Cutting a C₂₁H₁₅ cation with four hexagons into fragments: lower bounds in the Hubbard model

The neutral parent is C₂₁H₁₅, with the SMILES [CH2]c1c2cccc(C=C)c2cc2c1ccc1ccccc12. Its 21 carbons, numbered in that order, have one π orbital each, and the 24 bonds are 1–2–…–9, 10–11–…–21, 2–13, 3–10, 7–10, 12–21 and 16–21. The Hamiltonian is H = −t Σ hᵢⱼ + U Σ nᵢ↑nᵢ↓, where hᵢⱼ = Σσ (c†ᵢσ cⱼσ + h.c.) hops along a bond. Here t = 1 and U = 4, so energies are in units of t.

We bound E₀, the lowest energy of this finite lattice model with 20 π electrons, using interacting pieces of at most six atoms.

Bounds are rounded outwards (lower ones down, upper ones up), unless marked “about”. Gaps and percentages come from the printed numbers.

From above, the best determinant found, which breaks spin symmetry with |n↑ − n↓| up to 0.88, gives −11.896 and a matrix-product state of bond dimension 300 gives E₀ ≤ −14.823, with a hopping energy of −23.4. For a lower bound, put xᵢ = nᵢ − 1 and qᵢ = xᵢ²/2. Since Σxᵢ = −1, the on-site terms equal 4Σqᵢ − 2, and any multiple μ(Σxᵢ + 1) can be subtracted. If H is cut into pieces, E₀ is at least the sum of their lowest eigenvalues, each taken over all electron numbers N and spins S (Anderson's bound).

Start with the bonds. Each term is shared equally among those of the 24 pieces that contain it. Here μ = −2.4, which leaves a constant of 0.4. Like pieces share a row.

piece | how many | N, S | energy ≥
−h₁₂ + 4q₁ + (4/3)q₂ + 2.4x₁ + 0.8x₂ | 1 | 1, 1/2 | −1.276
−h₂₃ + (4/3)(q₂ + q₃) + 0.8(x₂ + x₃) | 7 | 2, 0 | −1.442
−h₃₄ + (4/3)q₃ + 2q₄ + 0.8x₃ + 1.2x₄ | 9 | 2, 0 | −1.350
−h₄₅ + 2(q₄ + q₅) + 1.2(x₄ + x₅) | 6 | 2, 0 | −1.237
−h₈₉ + 2q₈ + 4q₉ + 1.2x₈ + 2.4x₉ | 1 | 1, 1/2 | −1.305

So E₀ ≥ 0.4 − 1.276 − 7×1.442 − 9×1.350 − 6×1.237 − 1.305 = −31.847. The pieces' ground states disagree: ⟨q₈⟩ is 0.158 in {7, 8} but 0.225 in {8, 9} (the trial state has 0.104). Moving a little of a term to the piece where it contributes the higher energy raises the sum.

The next table tunes the shares, then adds a free-electron piece that spans the whole graph (its minimum is −Σ|one-electron levels|), and then lets overlapping pieces trade terms Sᵢ·Sⱼ, xᵢxⱼ and longer hops that cancel in the sum. Each entry has its own tuned μ. A piece that lies inside a larger one is dropped. A linking piece is a bond that those rings miss, with its neighbours if that makes at most six.

pieces | how many | atoms in each | equal | tuned | free piece | trades | gap/hopping energy | seconds
bonds | 24 | 2 | −31.79 | −31.49 | −23.98 | −23.98 | 39% | 3.1
stars (an atom and its neighbours) | 19 | 3–4 | −19.61 | −17.93 | −17.93 | −17.85 | 13% | 4.9
connected triples | 35 | 3 | −22.01 | −20.63 | −19.97 | −19.67 | 21% | 10
hexagons with linking pieces | 6 | 4–6 | −18.20 | −17.63 | −17.50 | −17.25 | 10% | 12
connected sets of four | 60 | 4 | −21.86 | −17.53 | −17.53 | −17.18 | 10% | 87
bonds with all their neighbours | 22 | 4–6 | −19.44 | −17.05 | −17.05 | −16.57 | 7.5% | 68

For the bonds with all their neighbours, the three steps remove 52%, 0% and 10% of the equal shares' gap. The connected sets of four end above the hexagons with linking pieces, although the latter have up to six atoms. Without the free piece, the tuned bonds do worse than simply dropping U, which gives about −28.49.

Here is a whole certificate on the hexagons with linking pieces, with the shares from the column “free piece” rounded. Here μ = −1.2, which leaves a constant of −0.8. A piece's slack is its mean in the trial state less its bound.

piece | copies | N, S | energy ≥ | slack
−h₁₂ − 0.7(h₂₃ + h₂,₁₃) + 4q₁ + 3.5q₂ + 0.6(q₃ + q₁₃) + 1.2x₁ + 0.9x₂ + 0.2(x₃ + x₁₃) | 1 | 3, 1/2 | −1.627 | 0.263
−0.2(h₂₃ + h₂,₁₃ + h₁₂,₁₃) − 0.3h₃,₁₀ − 0.9h₁₀,₁₁ − 0.8h₁₁,₁₂ + 0.5q₂ + 0.8(q₃ + q₁₃) + 1.7q₁₀ + 4q₁₁ + 1.8q₁₂ + 0.3(x₂ + x₃) + 0.5x₁₀ + 1.2x₁₁ + 0.4x₁₂ + 0.2x₁₃ | 1 | 5, 1/2 | −1.813 | 0.495
−0.9h₃₄ − 0.6(h₃,₁₀ + h₆₇) − (h₄₅ + h₅₆) − 0.5h₇,₁₀ + 2.6q₃ + 4(q₄ + q₅) + 3.5q₆ + 1.5q₇ + 1.8q₁₀ + 0.7x₃ + 1.2(x₄ + x₅) + 1.1x₆ + 0.6(x₇ + x₁₀) | 1 | 6, 0 | −2.973 | 0.332
−0.4(h₆₇ + h₇,₁₀) − (h₇₈ + h₈₉) + 0.5(q₆ + q₁₀) + 2.5q₇ + 4(q₈ + q₉) + 0.1(x₆ + x₁₀) + 0.6x₇ + 1.2(x₈ + x₉) | 1 | 4, 0 | −1.864 | 0.213
−0.6(h₁₂,₁₃ + h₁₂,₂₁) − 0.9h₁₃,₁₄ − h₁₄,₁₅ − 0.8h₁₅,₁₆ − 0.4h₁₆,₂₁ + 2.2q₁₂ + 2.6q₁₃ + 4(q₁₄ + q₁₅) + 1.9q₁₆ + 1.8q₂₁ + 0.8(x₁₂ + x₁₃) + 1.2(x₁₄ + x₁₅) + 0.6(x₁₆ + x₂₁) | 1 | 6, 0 | −2.780 | 0.584
−0.9h₁₆,₁₇ − 0.4h₁₆,₂₁ − (h₁₇,₁₈ + h₁₈,₁₉ + h₁₉,₂₀) − 0.8h₂₀,₂₁ + 2.1q₁₆ + 4(q₁₇ + q₁₈ + q₁₉ + q₂₀) + 2.2q₂₁ + 0.6(x₁₆ + x₂₁) + 1.2(x₁₇ + x₁₈ + x₁₉ + x₂₀) | 1 | 6, 0 | −3.219 | 0.337
−0.1(h₂₃ + h₂,₁₃ + h₃₄ + h₃,₁₀ + h₇,₁₀ + h₁₀,₁₁ + h₁₃,₁₄ + h₁₆,₁₇) − 0.2(h₁₁,₁₂ + h₁₂,₁₃ + h₁₅,₁₆ + h₁₆,₂₁ + h₂₀,₂₁) − 0.4h₁₂,₂₁ | 1 | free | −2.564 | 0.591

So E₀ ≥ −0.8 − 1.627 − 1.813 − 2.973 − 1.864 − 2.780 − 3.219 − 2.564 = −17.640. The slacks add up to 2.815, which is this certificate's gap up to rounding, and 21% of that lies in the free piece. The best entry in the table of all the cuts gives −16.57 ≤ E₀ ≤ −14.823.